The hyperfine ground state of an organic radical with 13 nuclei

A spin 1/2, S₁, has H = Σ A S₁·I (model values, MHz) with 3 × ¹⁴N (I = 1, A = 50), 3 × ¹H (I = 1/2, A = 30), 2 × ¹H (I = 1/2, A = 4), 4 × ¹H (I = 1/2, A = −1) and 1 × ¹H (I = 1/2, A = −40). Bound the lowest energy E₀.

Bounds are rounded outwards (lower ones down, upper ones up), term by term in the sums for δ. Errors come from the printed bounds.

E₀ is at least the sum of the minima of H's parts, and for spins a ≤ b a dot product lies between −a(b+1) and ab. Nucleus by nucleus, E₀ ≥ −3×50×(1/2)×(1 + 1) − 3×30×(1/2)×(1/2 + 1) − 2×4×(1/2)×(1/2 + 1) − 4×1×(1/2)×(1/2) − 40×(1/2)×(1/2) = −234.5.

Call the groups' total spins S₂ to S₆. A star of bonds has no sign problem, so by Perron–Frobenius the ground state has each at its largest size, K = 3×1 = 3 for S₂, 3×1/2 = 3/2 for S₃, 2×1/2 = 1 for S₄, 4×1/2 = 2 for S₅ and 1/2 for S₆. Lieb–Mattis gives its total spin, S = |3 + 3/2 + 1 − 2 − 1/2 − 1/2| = 5/2. The collinear state gives E₀ ≤ −(1/2)×(50×3 + 30×3/2 + 4×1 + 1×2 + 40×1/2) = −110.5, and group by group E₀ ≥ −50×(1/2)×(3 + 1) − 30×(1/2)×(3/2 + 1) − 4×(1/2)×(1 + 1) − 1×(1/2)×2 − 40×(1/2)×(1/2) = −152.5.

Slice the couplings into nested layers, each with one coupling to a sum of spins S(…):
  20 S₁·S₂ ≥ −20×(1/2)×(3 + 1) = −40
  26 S₁·S(2,3) ≥ −26×(1/2)×(9/2 + 1) = −71.5
  4 S₁·S(2,3,4) ≥ −4×(1/2)×(11/2 + 1) = −13
  −S₁·S₅ ≥ −1×(1/2)×2 = −1
  −40 S₁·S₆ ≥ −40×(1/2)×(1/2) = −10
So E₀ ≥ −135.5.

The negative couplings give at least −11, and the positive ones can be treated better. For spin 1/2 and A > 0 the ground state has every group up and the central spin down, mixed with single flip-flops. Its energy is −ΣAK/2 − δ, where the secular equation reads δ = Σ A²K/(2ΣAK + 2δ − A). Here 2ΣAK = 398 and A²K = 50²×3 = 7500, 30²×3/2 = 1350, 4²×1 = 16. The right side falls with δ, so upper and lower bounds alternate, starting from half the largest A:
  δ ≤ 25 gives δ ≥ 7500/398 + 1350/418 + 16/444 ≥ 18.84 + 3.22 + 0.03 = 22.09
  δ ≥ 22.09 gives δ ≤ 7500/392.18 + 1350/412.18 + 16/438.18 ≤ 19.13 + 3.28 + 0.04 = 22.45
  δ ≤ 22.45 gives δ ≥ 7500/392.9 + 1350/412.9 + 16/438.9 ≥ 19.088 + 3.269 + 0.036 = 22.393
  δ ≥ 22.393 gives δ ≤ 7500/392.786 + 1350/412.786 + 16/438.786 ≤ 19.095 + 3.271 + 0.037 = 22.403
So E₀ ≥ −11 − (398/4 + 22.403) = −132.903.

From above, couple spins of sizes a and b to c (a ⊗ b → c), step by step. In a coupled state Sᵢ acts as gᵢS(X) (projection theorem), with g = 1 at first. Joining X to Y adds the energy G times the product S(X)·S(Y), where G = Σ A gᵢgⱼ over the bonds between them:
  Align S(1,6) to 1: g = 1/2, inner bonds −40×0.25 = −10.
  Align S(2,3) to 9/2: g = 1/3 for spin 3/2 and 2/3 for spin 3.
  S(1,6) with S(2,3), 1 ⊗ 9/2 → 7/2: product (15.75 − 2 − 24.75)/2 = −5.5, G = 50×(1/2)×(2/3) + 30×(1/3)×(1/2) = 65/3, energy −715/6; g scales by (2 − 5.5)/15.75 = −2/9 and 11/9.
  S(1,2,3,6) with S₄, 7/2 ⊗ 1 → 9/2: product (24.75 − 15.75 − 2)/2 = 3.5, G = 4×(−1/9) = −4/9, energy −14/9; g scales by (15.75 + 3.5)/24.75 = 7/9 and 2/9.
  S(1,2,3,4,6) with S₅, 9/2 ⊗ 2 → 5/2: product (8.75 − 24.75 − 6)/2 = −11, G = −1×(−7/81) = 7/81, energy −77/81.
So E₀ ≤ −10 − 715/6 − 14/9 − 77/81 < −131.67, with S = 5/2.

Diagonalizing 162 states certifies −132.77 ≤ E₀ ≤ −132.76 MHz. Measured from the upper end, and relative to the 22.26 that it gains below the collinear state, the errors are 457% for nuclei, 89% for groups, 12% for layers, 0.64% for δ and 4.9% for the coupled state. At total Sᶻ = 5/2, ⟨Sᶻ⟩ ≈ −0.337 for S₁, 2.445 for S₂, 1.264 for S₃, 0.897 for S₄, −1.426 for S₅ and −0.343 for S₆.